Masses 1, 2, 5 and 5 with charges 1, 1, 2 and 2 in a 3D trap, at coupling 0.2

In the 3D continuum (ħ = 1), with no exchange symmetry imposed,
H = p₁²/2 + p₂²/4 + p₃²/10 + p₄²/10 + r₁²/2 + r₂²/2 + r₃² + r₄² + 0.2/r₁₂ + 0.4/r₁₃ + 0.4/r₁₄ + 0.4/r₂₃ + 0.4/r₂₄ + 0.8/r₃₄.
Bound the lowest energy E.

Final and intermediate bounds are rounded outwards (lower ones down, upper ones up), with their coefficients rounded in the safe direction. Gaps come from the printed bounds.

1. No repulsion. Dropping the positive repulsion leaves independent oscillators, so E ≥ (3/2)(1 + √2/2 + √10/5 + √10/5) ≥ 4.458.

2. Tangents. By convexity in r², g/r ≥ 3g/(2d) − gr²/(2d³):
d = 1.8: 0.2/r₁₂ ≥ 0.1666 − 0.035r₁₂²/2
d = 1.6: 0.4/r₁₃ ≥ 0.375 − 0.098r₁₃²/2
d = 1.6: 0.4/r₁₄ ≥ 0.375 − 0.098r₁₄²/2
d = 1.4: 0.4/r₂₃ ≥ 0.4285 − 0.146r₂₃²/2
d = 1.4: 0.4/r₂₄ ≥ 0.4285 − 0.146r₂₄²/2
d = 1.2: 0.8/r₃₄ ≥ 1 − 0.463r₃₄²/2
The potential is then at least 2.7736 + Σ Kᵢⱼrᵢ·rⱼ/2, with K = [0.769, 0.035, 0.098, 0.098; 0.035, 0.673, 0.146, 0.146; 0.098, 0.146, 1.293, 0.463; 0.098, 0.146, 0.463, 1.293].

3. A sum of squares. For symmetric B and the mass matrix M, Σ ‖(∇ⱼ + (Br)ⱼ)ψ‖²/(2mⱼ) ≥ 0 says that the kinetic energy plus r·BM⁻¹Br/2 is at least (3/2)Σ Bᵢᵢ/mᵢ. B = [0.86, 0.02, 0.07, 0.07; 0.02, 1.14, 0.13, 0.13; 0.07, 0.13, 2.47, 0.46; 0.07, 0.13, 0.46, 2.47] leaves
K − BM⁻¹B = [0.02724, 0.00276, −0.00452, −0.00452; 0.00276, 0.01604, −0.00568, −0.00568; −0.00452, −0.00568, 0.01715, −0.00483; −0.00452, −0.00568, −0.00483, 0.01715],
which is diagonally dominant, hence nonnegative. Dropping it, E ≥ 2.7736 + (3/2)(0.86 + 1.14/2 + 2.47/5 + 2.47/5) ≥ 6.400.

4. A Gaussian trial state. In exp(−r·Cr/20), ⟨pᵢ²⟩ = 0.15Cᵢᵢ, and each Cartesian component has the covariance 5C⁻¹. A component of rᵢⱼ has the variance σ² = 5(C⁻¹ᵢᵢ + C⁻¹ⱼⱼ − 2C⁻¹ᵢⱼ), and ⟨1/rᵢⱼ⟩ = √(2/π)/σ. Take C = [8, 0, 1, 1; 0, 11, 1, 1; 1, 1, 23, 5; 1, 1, 5, 23], whose leading minors are 8, 88, 2005, 43668, with C⁻¹ = [5508, 36, −198, −198; 36, 3996, −144, −144; −198, −144, 2005, −421; −198, −144, −421, 2005]/43668.
Kinetic energy: 0.075(8 + 11/2 + 23/5 + 23/5) = 1.7025
Trap: (15/2)(5508 + 3996 + 2·2005 + 2·2005)/43668 ≤ 3.0098
Repulsion: √(17467.2/π)·(0.2/√9432 + 0.4/√7909 + 0.4/√7909 + 0.4/√6289 + 0.4/√6289 + 0.8/√4852) ≤ 2.4329
So E ≤ 1.7025 + 3.0098 + 2.4329 ≤ 7.146.

Result: 6.400 ≤ E ≤ 7.146. The gap is 27.8% of the trial energy's rise above step 1, 2.688.

Second case. With no exchange symmetry imposed,
H = p₁²/2 + p₂²/4 + p₃²/10 + p₄²/10 + r₁²/2 + r₂²/2 + r₃² + r₄² + 0.5/r₁₂ + 1/r₁₃ + 1/r₁₄ + 1/r₂₃ + 1/r₂₄ + 2/r₃₄.

1. No repulsion. As in the last case.

2. Tangents. By convexity in r², g/r ≥ 3g/(2d) − gr²/(2d³):
d = 2: 0.5/r₁₂ ≥ 0.375 − 0.063r₁₂²/2
d = 1.8: 1/r₁₃ ≥ 0.8333 − 0.172r₁₃²/2
d = 1.8: 1/r₁₄ ≥ 0.8333 − 0.172r₁₄²/2
d = 1.6: 1/r₂₃ ≥ 0.9375 − 0.245r₂₃²/2
d = 1.6: 1/r₂₄ ≥ 0.9375 − 0.245r₂₄²/2
d = 1.5: 2/r₃₄ ≥ 2 − 0.593r₃₄²/2
The potential is then at least 5.9166 + Σ Kᵢⱼrᵢ·rⱼ/2, with K = [0.593, 0.063, 0.172, 0.172; 0.063, 0.447, 0.245, 0.245; 0.172, 0.245, 0.99, 0.593; 0.172, 0.245, 0.593, 0.99].

3. A sum of squares. B = [0.76, 0.04, 0.13, 0.13; 0.04, 0.91, 0.24, 0.24; 0.13, 0.24, 2.06, 0.66; 0.13, 0.24, 0.66, 2.06] leaves
K − BM⁻¹B = [0.00784, 0.00192, −0.00232, −0.00232; 0.00192, 0.00831, 0.00004, 0.00004; −0.00232, 0.00004, 0.00846, 0.00346; −0.00232, 0.00004, 0.00346, 0.00846],
which is diagonally dominant, hence nonnegative. Dropping it, E ≥ 5.9166 + (3/2)(0.76 + 0.91/2 + 2.06/5 + 2.06/5) ≥ 8.975.

4. A Gaussian trial state. Take C = [7, 1, 2, 2; 1, 9, 3, 3; 2, 3, 19, 8; 2, 3, 8, 19], whose leading minors are 7, 62, 1091, 16500, with C⁻¹ = [2475, −165, −165, −165; −165, 1991, −209, −209; −165, −209, 1091, −409; −165, −209, −409, 1091]/16500.
Kinetic energy: 0.075(7 + 9/2 + 19/5 + 19/5) = 1.4325
Trap: (15/2)(2475 + 1991 + 2·1091 + 2·1091)/16500 ≤ 4.0137
Repulsion: √(6600/π)·(0.5/√4796 + 1/√3896 + 1/√3896 + 1/√3500 + 1/√3500 + 2/√3000) ≤ 5.0228
So E ≤ 1.4325 + 4.0137 + 5.0228 = 10.469.

Result: 8.975 ≤ E ≤ 10.469. The gap is 24.9% of the trial energy's rise above step 1, 6.011.

Third case. With no exchange symmetry imposed,
H = p₁²/2 + p₂²/4 + p₃²/10 + p₄²/10 + r₁²/2 + r₂²/2 + r₃² + r₄² + 1/r₁₂ + 2/r₁₃ + 2/r₁₄ + 2/r₂₃ + 2/r₂₄ + 4/r₃₄.

1. No repulsion. Dropping the positive repulsion leaves independent oscillators, so E ≥ (3/2)(1 + √2/2 + √10/5 + √10/5) ≥ 4.45.

2. Tangents. By convexity in r², g/r ≥ 3g/(2d) − gr²/(2d³):
d = 2.2: 1/r₁₂ ≥ 0.681 − 0.094r₁₂²/2
d = 2: 2/r₁₃ ≥ 1.5 − 0.25r₁₃²/2
d = 2: 2/r₁₄ ≥ 1.5 − 0.25r₁₄²/2
d = 2: 2/r₂₃ ≥ 1.5 − 0.25r₂₃²/2
d = 2: 2/r₂₄ ≥ 1.5 − 0.25r₂₄²/2
d = 1.8: 4/r₃₄ ≥ 3.333 − 0.686r₃₄²/2
The potential is then at least 10.014 + Σ Kᵢⱼrᵢ·rⱼ/2, with K = [0.406, 0.094, 0.25, 0.25; 0.094, 0.406, 0.25, 0.25; 0.25, 0.25, 0.814, 0.686; 0.25, 0.25, 0.686, 0.814].

3. A sum of squares. B = [0.61, 0.07, 0.21, 0.21; 0.07, 0.86, 0.25, 0.25; 0.21, 0.25, 1.68, 0.91; 0.21, 0.25, 0.91, 1.68] leaves
K − BM⁻¹B = [0.01381, 0.0002, 0.00437, 0.00437; 0.0002, 0.0063, −0.0017, −0.0017; 0.00437, −0.0017, 0.00855, −0.00087; 0.00437, −0.0017, −0.00087, 0.00855],
which is diagonally dominant, hence nonnegative. Dropping it, E ≥ 10.014 + (3/2)(0.61 + 0.86/2 + 1.68/5 + 1.68/5) ≥ 12.58.

4. A Gaussian trial state. Take C = [6, 1, 2, 2; 1, 7, 3, 3; 2, 3, 16, 9; 2, 3, 9, 16], whose leading minors are 6, 41, 586, 6195, with C⁻¹ = [1099, −91, −77, −77; −91, 994, −112, −112; −77, −112, 586, −299; −77, −112, −299, 586]/6195.
Kinetic energy: 0.075(6 + 7/2 + 16/5 + 16/5) ≤ 1.193
Trap: (15/2)(1099 + 994 + 2·586 + 2·586)/6195 ≤ 5.372
Repulsion: √(2478/π)·(1/√2275 + 2/√1839 + 2/√1839 + 2/√1804 + 2/√1804 + 4/√1770) ≤ 8.524
So E ≤ 1.193 + 5.372 + 8.524 ≤ 15.09.

Result: 12.58 ≤ E ≤ 15.09. The gap is 23.6% of the trial energy's rise above step 1, 10.64.